Adding strictly correlated electrons to 5 sites of a face-centred cubic lattice

A finite lattice model has any number of electrons, at most two per site. With coordinates in units of 1/√2, the sites are A (0,0,0), B (2,0,0), C (1,1,0), D (2,2,0), E (2,1,1). The Coulomb pair energy 100/r is rounded to w = 100, 71, 58, 50 at squared distances r² = 1, 2, 3, 4. A pair on one site has w = 150. For 0 ≤ x ≤ 1 the mean occupations are ρ = A 1.4, B 0.6 + x, C 1.6, D 1.6, E x. A plan is a mixture of configurations (lists of occupied sites) with these means, and V(x) is the least mean repulsion of any plan.

The pair energies are
    A   B   C   D   E
A 150  71 100  50  58
B     150 100  71 100
C         150 100 100
D             150 100
E                 150

Lower bounds. For a potential u on the sites, let c be the least of repulsion minus summed u over the 243 configurations. Averaging over a plan gives V(x) ≥ c + Σ u_i ρ_i(x), a line of slope u_B + u_E. Each u below is optimal at the stated x, and a configuration that attains c is in brackets.
1. At x = 0, u = (421, 384, 521, 442, 400) has c = 1284 − 2631 = −1347 (AABCDD) and Σuρ = 2360.6 + 784x, so V ≥ 1013.6 + 784x.
2. At x = 1, u = (550, 634, 721, 613, 629) has c = 2434 − 4944 = −2510 (AABBCDDE) and Σuρ = 3284.8 + 1263x, so V ≥ 774.8 + 1263x.
3. Lines 1 and 2 cross at x ≈ 0.50, where u = (492, 534, 621, 529, 516) has c = 1818 − 3731 = −1913 (AABBCDD) and Σuρ = 2849.2 + 1050x, so V ≥ 936.2 + 1050x.
4. Lines 1 and 3 cross at x ≈ 0.29, where u = (421, 442, 550, 471, 458) has c = 1284 − 2776 = −1492 (AABCDD) and Σuρ = 2488.2 + 900x, so V ≥ 996.2 + 900x.
5. Lines 2 and 3 cross at x ≈ 0.76, where u = (508, 592, 666, 558, 574) has c = 1818 − 3982 = −2164 (AABBCDD) and Σuρ = 3024.8 + 1166x, so V ≥ 860.8 + 1166x.
6. Lines 1 and 4 cross at x = 0.15, where u = (421, 413, 550, 471, 429) has c = 1284 − 2747 = −1463 (AABCDD) and Σuρ = 2470.8 + 842x, so V ≥ 1007.8 + 842x.
7. Lines 3 and 5 cross at x = 0.65, where u = (492, 563, 650, 558, 545) has c = 1818 − 3876 = −2058 (AABBCDD) and Σuρ = 2959.4 + 1108x, so V ≥ 901.4 + 1108x.
8. Lines 2 and 5 cross at x ≈ 0.89, where u = (508, 592, 679, 571, 587) has c = 1800 − 4016 = −2216 (AABCDDE) and Σuρ = 3066.4 + 1179x, so V ≥ 850.4 + 1179x.

Upper bounds. At both ends, and wherever the highest line changes, a plan attains it:
x = 0: 0.4 ABCCD + 0.2 AABCDD + 0.2 AACDD + 0.2 ACCDD costs 0.4·942 + 0.2·1284 + 0.2·900 + 0.2·1000 = 1013.6.
Lines 1 and 6, x = 5.8/58 = 0.1: 0.4 AABCDD + 0.3 ABCCD + 0.2 ACCDD + 0.1 ACCDE costs 0.4·1284 + 0.3·942 + 0.2·1000 + 0.1·958 = 1092.
Lines 6 and 4, x = 11.6/58 = 0.2: 0.4 AABCDD + 0.2 ABCCD + 0.2 ABCCDD + 0.2 ACCDE costs 0.4·1284 + 0.2·942 + 0.2·1413 + 0.2·958 = 1176.2.
Lines 4 and 3, x = 60/150 = 0.4: 0.4 AABCDD + 0.4 ABCCDE + 0.2 ABCCDD costs 0.4·1284 + 0.4·1400 + 0.2·1413 = 1356.2.
Lines 3 and 7, x = 34.8/58 = 0.6: 0.4 ABCCDE + 0.2 AABBCDD + 0.2 AABCDDE + 0.2 ABCCDD costs 0.4·1400 + 0.2·1818 + 0.2·1800 + 0.2·1413 = 1566.2.
Lines 7 and 5, x = 40.6/58 = 0.7: 0.4 ABCCDE + 0.3 AABCDDE + 0.2 ABBCCDD + 0.1 AABBCDD costs 0.4·1400 + 0.3·1800 + 0.2·1976 + 0.1·1818 = 1677.
Lines 5 and 8, x = 10.4/13 = 0.8: 0.4 AABCDDE + 0.2 ABBCCDD + 0.2 ABBCCDE + 0.2 ABCCDE costs 0.4·1800 + 0.2·1976 + 0.2·1992 + 0.2·1400 = 1793.6.
Lines 8 and 2, x = 75.6/84 = 0.9: 0.4 AABCDDE + 0.4 ABBCCDE + 0.1 ABBCCDD + 0.1 ABCCDDE costs 0.4·1800 + 0.4·1992 + 0.1·1976 + 0.1·1971 = 1911.5.
x = 1: 0.4 ABBCCDE + 0.2 AABBCDDE + 0.2 AABCDDE + 0.2 ABCCDDE costs 0.4·1992 + 0.2·2434 + 0.2·1800 + 0.2·1971 = 2037.8.
Mixing neighbouring plans attains it in between, so V is exact throughout. Its greatest sag below its end-to-end chord is 67.08, and relative to that the largest gap was 82% with 2 lines, 24% with 3, 19% with 4, 4.3% with 5 or 6 and 1.7% with 7.

At a kink two potentials are optimal, so their difference stops a combination of counts n from fluctuating:
x | slope | in every optimal plan
0.1 | 784 → 842 | n(BCDE) = 4
0.2 | 842 → 900 | n(BE) = 1
0.4 | 900 → 1050 | 92n(B) + 71n(AC) + 58n(DE) = 421, and also n(B) = 1
0.6 | 1050 → 1108 | n(BCDE) = 5
0.7 | 1108 → 1166 | 29n(BE) + 16n(AC) = 106
0.8 | 1166 → 1179 | n(CDE) = 4
0.9 | 1179 → 1263 | n(ABCDE) = 7
For any bias b between 900 and 1050, V(x) − bx is least at x = 0.4. Of the slope's overall rise of 479, the kinks where the total number is sharp carry 150 at x = 0.4 (six electrons) and 84 at x = 0.9 (seven electrons).